Lower bounds from smaller clusters, for t d p̄ K⁻

Four point charges move in continuous three-dimensional space, with H = Σ pᵢ²/2mᵢ + Σᵢ<ⱼ qᵢqⱼ/rᵢⱼ and ħ = 1. Particles 1 to 4 are t, d, p̄, K⁻, with charges +1, +1, −1, −1 and masses 26.58, 17.75, 8.88, 4.672 in muon masses, so that energies are in muonic hartree. Only Coulomb forces act, and nothing decays. E is the bottom of the spectrum, at zero total momentum. Labels such as 13 name groups of particles. Bound E by splitting H.

Bounds are rounded outwards (lower ones down, upper ones up), with the hydrogen molecules' inverse masses rounded down. Gaps, and percentages of them, come from the printed numbers.

If H is split into pieces, E is at least the sum of their ground energies. An attraction −g/r with kinetic energy νk²/2, where the momentum k is conjugate to the separation, has the ground energy −g²/(2ν). An isolated pair has ν = 1/mᵢ + 1/mⱼ:
attracting pairs | g | ν | energy alone
13 | 1 | 1/26.58 + 1/8.88 | −3.328
14 | 1 | 1/26.58 + 1/4.672 | −1.987
23 | 1 | 1/17.75 + 1/8.88 | −2.959
24 | 1 | 1/17.75 + 1/4.672 | −1.849

Drop the repulsions (12, 34) and divide each particle's kinetic energy equally among its attractions. Rounded down, the pairs get ν₁₃ = 0.07511; ν₁₄ = 0.1258; ν₂₃ = 0.08447; ν₂₄ = 0.1351, so E ≥ −½[1/0.07511 + 1/0.1258 + 1/0.08447 + 1/0.1351] ≥ −20.252. Better, particle 1 gives all to 13; 2 gives all to 23; 3 gives 0.58 to 13 and 0.42 to 23; 4 gives 0.5 to 14 and 0.5 to 24. Then ν₁₃ = 0.1029; ν₁₄ = ν₂₄ = 0.1070; ν₂₃ = 0.1036, and E ≥ −½[1/0.1029 + 2 × 1/0.1070 + 1/0.1036] ≥ −19.032.

At zero total momentum p₁ can be eliminated, and any combination Σcₙpₙ with cⱼ − cᵢ = 1 (and c₁ = 0) is conjugate to the separation of i and j. A semidefinite program picks
k₁₃ = 0.481p₂ + p₃ + 0.288p₄, ν₁₃ = 0.1184
k₁₄ = 0.274p₂ + 0.158p₃ + p₄, ν₁₄ = 0.16
k₂₃ = −0.548p₂ + 0.452p₃ − 0.185p₄, ν₂₃ = 0.127
k₂₄ = −0.315p₂ − 0.1p₃ + 0.685p₄, ν₂₄ = 0.1647
To three decimals, Σνk² is 0.094p₂² + 0.15p₃² + 0.251p₄² + 0.075p₂·p₃ + 0.075p₂·p₄ + 0.075p₃·p₄, and twice the kinetic energy is 0.094p₂² + 0.15p₃² + 0.252p₄² + 0.075p₂·p₃ + 0.075p₂·p₄ + 0.075p₃·p₄. Unrounded, the latter minus the former is positive semidefinite. So E ≥ −½[1/0.1184 + 1/0.16 + 1/0.127 + 1/0.1647] ≥ −14.321.

A triple can also keep part of a repulsion. Each takes a positive part of the kinetic form, which fixes its three ν (rounded here, with their shares of the isolated values; the rest of each is spent in triples that lack that pair). Its energy is at least inf (hφ)/φ for its Hamiltonian h and any φ > 0 (Barta). Here log φ is a polynomial of 255 terms in compactified distances, and Bernstein expansions verify the infimum. With optimized shares:
134: potential −0.42/r₁₃ − 0.54/r₁₄ + 0.52/r₃₄, with ν₁₃ = 0.05941 (40%), ν₁₄ = 0.09427 (37%), ν₃₄ = 0.03658 (11%). Its pair 14 alone would have −1.547, and the triple is above −1.5597.
234: potential −0.38/r₂₃ − 0.51/r₂₄ + 0.48/r₃₄, with ν₂₃ = 0.06155 (36%), ν₂₄ = 0.10210 (38%), ν₃₄ = 0.02137 (6.5%). Its pair 24 alone would have −1.274, and the triple is above −1.2819.
123: potential −0.58/r₁₃ − 0.62/r₂₃ + 0.67/r₁₂, with ν₁₃ = 0.08775 (58%), ν₂₃ = 0.10031 (59%), ν₁₂ = 0.00681 (7.2%). Its pair 13 alone would have −1.917, and the triple is above −2.0086.
124: potential −0.46/r₁₄ − 0.49/r₂₄ + 0.33/r₁₂, with ν₁₄ = 0.1363 (54%), ν₂₄ = 0.1433 (53%), ν₁₂ = 0.0030 (3.2%). Its pair 24 alone would have −0.8378, and the triple is above −1.2165.
So E ≥ −1.5597 − 1.2819 − 2.0086 − 1.2165 ≥ −6.067.

Alternatively, keep all six forces. At each distance R of its nuclei, a hydrogen molecule's electrons lie above the clamped curve W(R), which includes 1/R and is bounded below separately. Let −ε(s) be the resulting lower bound on the nuclear motion sk²/2 + W, so that ε(0) = 1.1746. Let 3 and 4 play the molecule's electrons, with an inverse mass of at least a = 0.1126, and keep only the relative motion of 1 and 2, whose inverse masses, rounded down, add up to ν = 0.09395. Scaling gives s = ν/a ≥ 0.83, and E ≥ −ε/a = −1.0118/0.1126 ≥ −8.986. Better, give a share θ of the whole potential to this molecule, with a = 0.1126, and the rest to a second, of opposite charges, in which 1 and 2 play the electrons, with inverse mass b = 0.03762. What is left lets the nuclei vibrate with s = (0.09395 − 2b)/a ≥ 0.16 and (0.3266 − 2a)/b ≥ 2.6. So E ≥ −1.0707θ²/a − 1.0118(1 − θ)²/b, whose maximum, near θ = 0.739, is at least −7.026. The value ε = 1.0118 isn't set by the well, but is all that is proved about W beyond R = 170.

From above, 200 correlated Gaussians give E ≤ −5.312, in ball arithmetic. Relative to that energy:
pieces | E ≥ | gap | seconds
pairs, equal shares | −20.252 | 281% | –
pairs, tuned shares | −19.032 | 258% | –
pairs, mixed momenta | −14.321 | 170% | 0.03
triples | −6.067 | 14% | 92
one hydrogen molecule | −8.986 | 69% | –
two hydrogen molecules | −7.026 | 32% | –
Thus −6.067 ≤ E ≤ −5.312, from the row for triples. Triples close 92% of the gap that pairs leave.

The rest is uncertified. The triples' own trial energies add up to −6.032, so up to about 4.6% of their gap comes from bounding them, and the rest from the splitting. With the repulsions dropped, the best triples would give about −13.8. In the Gaussian state the repulsion is 2.44 (12) and 2.18 (34), or 51% of the pairs' gap of 9.009. Each triple's mean in that state exceeds its bound. The last column is the loss, relative to |E|, of the best splitting without that triple and its copies.
triple | mean | excess, over all copies | loss without it
134 | −1.3310 | 0.2287 | 17%
234 | −1.0411 | 0.2408 | 15%
123 | −1.8866 | 0.1220 | 41%
124 | −1.0536 | 0.1629 | 17%

The relaxations' optimal ⟨1/r⟩, beside the Gaussian state's:
pairs | coupling | pairs' optimum | triples' optimum | Gaussians
12 | +1 | dropped | 2.3 | 2.44
13 | −1 | 8.45 | 5.0 | 5.41
14 | −1 | 6.25 | 3.4 | 2.84
23 | −1 | 7.87 | 4.2 | 3.72
24 | −1 | 6.07 | 3.4 | 3.27
34 | +1 | dropped | 1.6 | 2.18